Ranking 5 shapes of H₅⁴⁺

Shape I: Sites 1–5 are fixed at (0,1,1), (0,2,0), (1,0,1), (1,1,2) and (2,2,2), in units of 1.6/√2.
Shape II: Sites 1–5 are fixed at (0,0,0), (0,1,1), (0,2,0), (1,0,1) and (2,1,1), in units of 1.6/√2.
Shape III: Sites 1–5 are fixed in the xy plane at (0,0), (0,1), (0,2), (1,2) and (2,2), in units of 1.6.
Shape IV: Sites 1–5 are fixed at (0,0,1), (1,1,0), (2,0,1), (3,1,0) and (4,2,1), in units of 1.6/√3.
Shape V: Sites 1–5 are fixed at (0,0,0), (0,2,0), (1,1,1), (2,0,0) and (2,2,2), in units of 1.6/√3.
Each site holds a proton. An electron in ℝ³ has H = −½Δ − Σ Zᵢ/rᵢ in atomic units, Zᵢ being the 5 charges and rᵢ its distances to them. How do I, II, III, IV and V rank by the ground energy E, and by E + U with the nuclear repulsion U?

Bounds are rounded outwards (lower ones down, upper ones up). Differences and the percentage come from the printed bounds.

First, each one's point group, its repulsion, and the upper bound from an atomic orbital exp(−Zᵢrᵢ) on the best site:
I (Cs): U = 5/1.6 + 4/√7.68 + 1/3.2 is in [4.880875, 4.880876]. Site 1 feels the potential 3/1.6 + 1/2.77 ≈ 2.24, and gives E ≤ −2.53.
II (C₁): U = 5/1.6 + 2/√5.12 + 3/√7.68 is in [5.091415, 5.091416]. Site 2 feels the potential 3/1.6 + 1/2.26 ≈ 2.32, and gives E ≤ −2.60.
III (C₂v): U = 4/1.6 + 1/√5.12 + 2/3.2 + 2/√12.8 + 1/√20.48 is in [4.346929, 4.346930]. Site 2 feels the potential 2/1.6 + 1/2.26 + 1/3.58 ≈ 1.97, and gives E ≤ −2.32.
IV (C₁): U = 4/1.6 + 2/√(10.24/3) + 1/√(20.48/3) + 2/√(28.16/3) + 1/√(51.2/3) is in [4.860117, 4.860118]. Site 3 feels the potential 2/1.6 + 1/1.85 + 1/2.61 ≈ 2.17, and gives E ≤ −2.49.
V (Cs): U = 4/1.6 + 2/√(10.24/3) + 3/√(20.48/3) + 1/3.2 is in [5.043230, 5.043231]. Site 3 feels the potential 4/1.6 ≈ 2.50, and gives E ≤ −2.73.

By Lieb's monotonicity theorem, E can't fall if none of the 10 distances shrinks.
E(I) ≤ E(III): sending I's sites 1–5 to III's 2, 1, 3, 4, 5 stretches R₁₄ from 1.6 to 2.26, R₁₅ from 2.77 to 3.58, R₂₃ from 2.77 to 3.2, R₂₄ from 2.77 to 3.58, R₂₅ from 3.2 to 4.53 and R₃₅ from 2.77 to 3.2.
E(II) ≤ E(I): sending II's sites 1–5 to I's 3, 1, 2, 4, 5 stretches R₁₃ from 2.26 to 2.77, R₂₅ from 2.26 to 2.77 and R₃₅ from 2.77 to 3.2.
E(IV) ≤ E(III): going from one to the other stretches R₁₃ from 1.85 to 3.2, R₁₄ from 3.06 to 3.58, R₁₅ from 4.13 to 4.53, R₂₄ from 1.85 to 2.26, R₂₅ from 3.06 to 3.58 and R₃₅ from 2.61 to 3.2.

Write E = −k²/2. Relative to −½Δ + k²/2, each k/rᵢ has the eigenvalue 1/n on the nth shell of Sturmians (hydrogen orbitals with exponent k) about its site. Raising these to 1/(N+1) past shell N can only strengthen the attraction, and dropping them only weaken it, so finite matrices enclose E (Birman–Schwinger). The table has these enclosures, and how many of the 10 pairs they order.
N | I | II | III | IV | V | by E | by E+U | time
2 | [−3.26, −2.07] | [−3.30, −2.17] | [−3.13, −1.78] | [−3.25, −2.06] | [−3.29, −2.15] | 0 | 0 | 0.1 s
4 | [−2.94, −2.80] | [−3.019, −2.922] | [−2.68, −2.42] | [−2.92, −2.75] | [−3.021, −2.930] | 6 | 4 | 0.2 s
6 | [−2.913, −2.884] | [−3.002, −2.978] | [−2.630, −2.582] | [−2.887, −2.854] | [−3.004, −2.982] | 8 | 9 | 0.4 s
9 | [−2.9057, −2.8968] | [−2.9955, −2.9876] | [−2.620, −2.606] | [−2.8793, −2.8700] | [−2.9981, −2.9905] | 9 | 9 | 3.5 s

N = 9 leaves open II/V in E, and I/IV in E + U. The ground state is invariant under its point group, and the same shells give a floor ρ under the second invariant level. So an invariant Gaussian trial function with variance σ² has Temple's E ≥ ⟨H⟩ − σ²/(ρ − ⟨H⟩).
I: 308 functions (10 s) give E ≤ ⟨H⟩ ≤ −2.9023732 and σ² ≤ 3.92×10⁻⁵; with ρ = −2.07, E(I) ≥ −2.9023732 − 3.92×10⁻⁵/0.8323732 ≥ −2.902421.
II: 565 functions (18 s) give E ≤ ⟨H⟩ ≤ −2.9926151 and σ² ≤ 4.92×10⁻⁵; with ρ = −2.28, E(II) ≥ −2.9926151 − 4.92×10⁻⁵/0.7126151 ≥ −2.992685.
IV: 565 functions (23 s) give E ≤ ⟨H⟩ ≤ −2.8758921 and σ² ≤ 4.89×10⁻⁵; with ρ = −2.3, E(IV) ≥ −2.8758921 − 4.89×10⁻⁵/0.5758921 ≥ −2.875978.
V: 359 functions (17 s) give E ≤ ⟨H⟩ ≤ −2.9953561 and σ² ≤ 5.54×10⁻⁵; with ρ = −2.22, E(V) ≥ −2.9953561 − 5.54×10⁻⁵/0.7753561 ≥ −2.995428.

With the best bounds above, the differences in E are II − V in [0.00267, 0.00282], I − II in [0.09019, 0.09032], IV − I in [0.02639, 0.02653] and III − IV in [0.255, 0.270]. So V < II < I < IV < III. The widest enclosure is 3.7% of the least difference between V and III, 0.3753561. Despite a smaller U, V binds the electron better than II. The differences in E + U are I − III in [0.237, 0.252], IV − I in [0.00563, 0.00578], V − IV in [0.06357, 0.06374] and II − V in [0.05085, 0.05100]. So III < I < IV < V < II. I beats IV although its nuclei repel more.